Sum-rule bounds on the π polarizability of 3-chlorophenol

3-Chlorophenol, C₆H₅ClO, is the planar ring C(OH)–CH–C(Cl)–CH–CH–CH, numbered 1 to 6 in that order, with O7 on C1 and Cl8 on C3. The ring atoms lie on a circle in the yz plane, with z pointing from its centre to C1 and numbers increasing from +z towards +y, and outside bonds are radial (120° angles within substituents, O–H turned towards the next ring atom). It has C1–C2 = 1.41, C2–C3 = 1.40, C3–C4 = 1.40, C4–C5 = 1.40, C5–C6 = 1.40, C6–C1 = 1.40, C1–O7 = 1.35, C3–Cl8 = 1.75, O–H = 0.97 and C–H = 1.09 Å. Ĥ is the Coulomb Hamiltonian of 10 π electrons (56 more are frozen) in 8 orbitals: π₁² π₂² π₃² π₄² π₅² of Hartree–Fock (RHF) in cc-pVDZ, and the 3 virtual π combinations closest to the STO-3G space. Its rounded integrals define a finite-basis problem, not the continuum one. Energies are in Eh, with totals counted from E(RHF) = −764.502 Eh. The Fock levels are π₁ −0.600 (60% on O7), π₂ −0.528 (38% on Cl8), π₃ −0.456 (47% on Cl8), π₄ −0.344 (35% on C2), π₅ −0.320 (31% on C4), π₆ 0.216 (28% on C3), π₇ 0.231 (35% on C1) and π₈ 0.446 (18% each on C1 and C6). Percentages are uncertified weights of orbitals on atoms and, below, of vectors in excitations i → a of the RHF determinant (only the largest are listed).

ψ is the lowest of 1176 ¹A′ states (in Cs). An excited state n, at ω above it, has strength s = |⟨n|Z|ψ⟩|², where Z sums the electrons' coordinates. Bound α_zz = 2Σs/ω, and likewise α_yy, in atomic units, from the sums m_k = Σsωᵏ, which are expectation values in ψ, and a sharp floor under ω. Bounds are rounded outwards. Widths are taken from the printed bounds; other table entries, intermediate steps and diagnostics use unrounded values.

Z takes ψ into 1175 excited ¹A′ states, as 43% π₅ → π₇ and 38% π₄ → π₆. The lowest (42% π₅ → π₆) has ω ≥ Δ = 0.235. Both ψ and Δ come from an untimed diagonalization, and are then verified. The sums are m₀ = 5.41946, m₁ = 2.26493, m₂ = 0.974607 and m₃ = 0.442846. Putting every ω at Δ gives Unsöld's α_zz ≤ 2m₀/Δ = 10.839/0.235 ≈ 46.2. The mean is a₁ = m₁/m₀ = 0.41792, so by convexity α_zz ≥ 10.839/0.41792 ≈ 25.9. With the variance b₁² = m₂/m₀ − a₁² ≈ 0.00517, the worst case is a 2×2 matrix with elements a₁, b₁ and a* that has one level at Δ. That needs a* = 0.235 + 0.00517/(0.41792 − 0.235) ≈ 0.2633, so α_zz ≤ 10.839/(0.41792 − 0.00517/0.2633) ≈ 27.3. From m₃ the true element is a₂ ≈ 0.8494, and 10.839/(0.41792 − 0.00517/0.8494) ≈ 26.31 is a lower bound again. In general the sums through m_2k fix k Lanczos steps, and α_zz = 2m₀/(a₁ − b₁²/(a₂ − b₂²/…)). As the derivatives of 1/ω alternate in sign, this is too low when cut off after a_k (Gauss), and too high when closed by the a* that puts a pole at Δ (Radau):
k | a_k | b_k | a* | α_zz ≥ | ≤ | width/middle
1 | 0.4179 | 0.07193 | 0.2633 | 25.9 | 27.3 | 5.3%
2 | 0.8494 | 0.2573 | 0.3480 | 26.31 | 26.44 | 0.49%
3 | 1.166 | 0.4933 | 0.5324 | 26.346 | 26.367 | 0.080%
4 | 1.249 | 0.4723 | 0.5463 | 26.3526 | 26.3567 | 0.016%

The 4 steps take 9 ms. At k = 2, Gauss puts the rounded strengths 5.280 at 0.406 and 0.139 at 0.861, and Radau 0.132 at 0.235, 5.209 at 0.414 and 0.078 at 0.966. The uncertified spectrum's main lines are 0.220 at 0.360 (43% π₅ → π₇), 3.94 at 0.403 (41% π₄ → π₆) and 0.823 at 0.415 (32% π₄ → π₇). Radau's pole at Δ gives 4.3% of its bound, but the real level only 0.024% of α_zz. The upper side has 68% of the unrounded slack. The oscillator strengths sum to 2m₁ = 4.53, against 10 active electrons.

Y takes ψ into 1175 excited ¹A′ states, as 46% π₅ → π₆ and 38% π₄ → π₇. The lowest (42% π₅ → π₆) has ω ≥ Δ = 0.235. Here m₀ = 4.896, so α_yy ≤ 9.792/0.235 ≈ 41.7, and then:
k | a_k | b_k | a* | α_yy ≥ | ≤ | width/middle
1 | 0.4246 | 0.07560 | 0.2651 | 23.0 | 24.3 | 5.5%
2 | 0.8304 | 0.2821 | 0.3757 | 23.44 | 23.58 | 0.60%
3 | 0.8941 | 0.4869 | 0.6922 | 23.489 | 23.525 | 0.15%

By each table's last row, the difference α_zz − α_yy lies in [2.8276, 2.8677], and its sign is settled at k = 1. At a frequency ν < 0.235, 2/ω becomes 1/(ω − ν) + 1/(ω + ν). At k = 4, the ν² coefficient of α_zz lies in [159.51, 160.08], and α_zz(ν) in:
ν | k = 1 | k = 2 | k = 4
0.07 | [26.6, 28.4] | [27.11, 27.29] | [27.1585, 27.1660]
0.14 | [29.2, 33.0] | [29.83, 30.30] | [29.907, 29.939]
0.21 | [34.6, 57.7] | [35.8, 39.6] | [36.00, 36.39]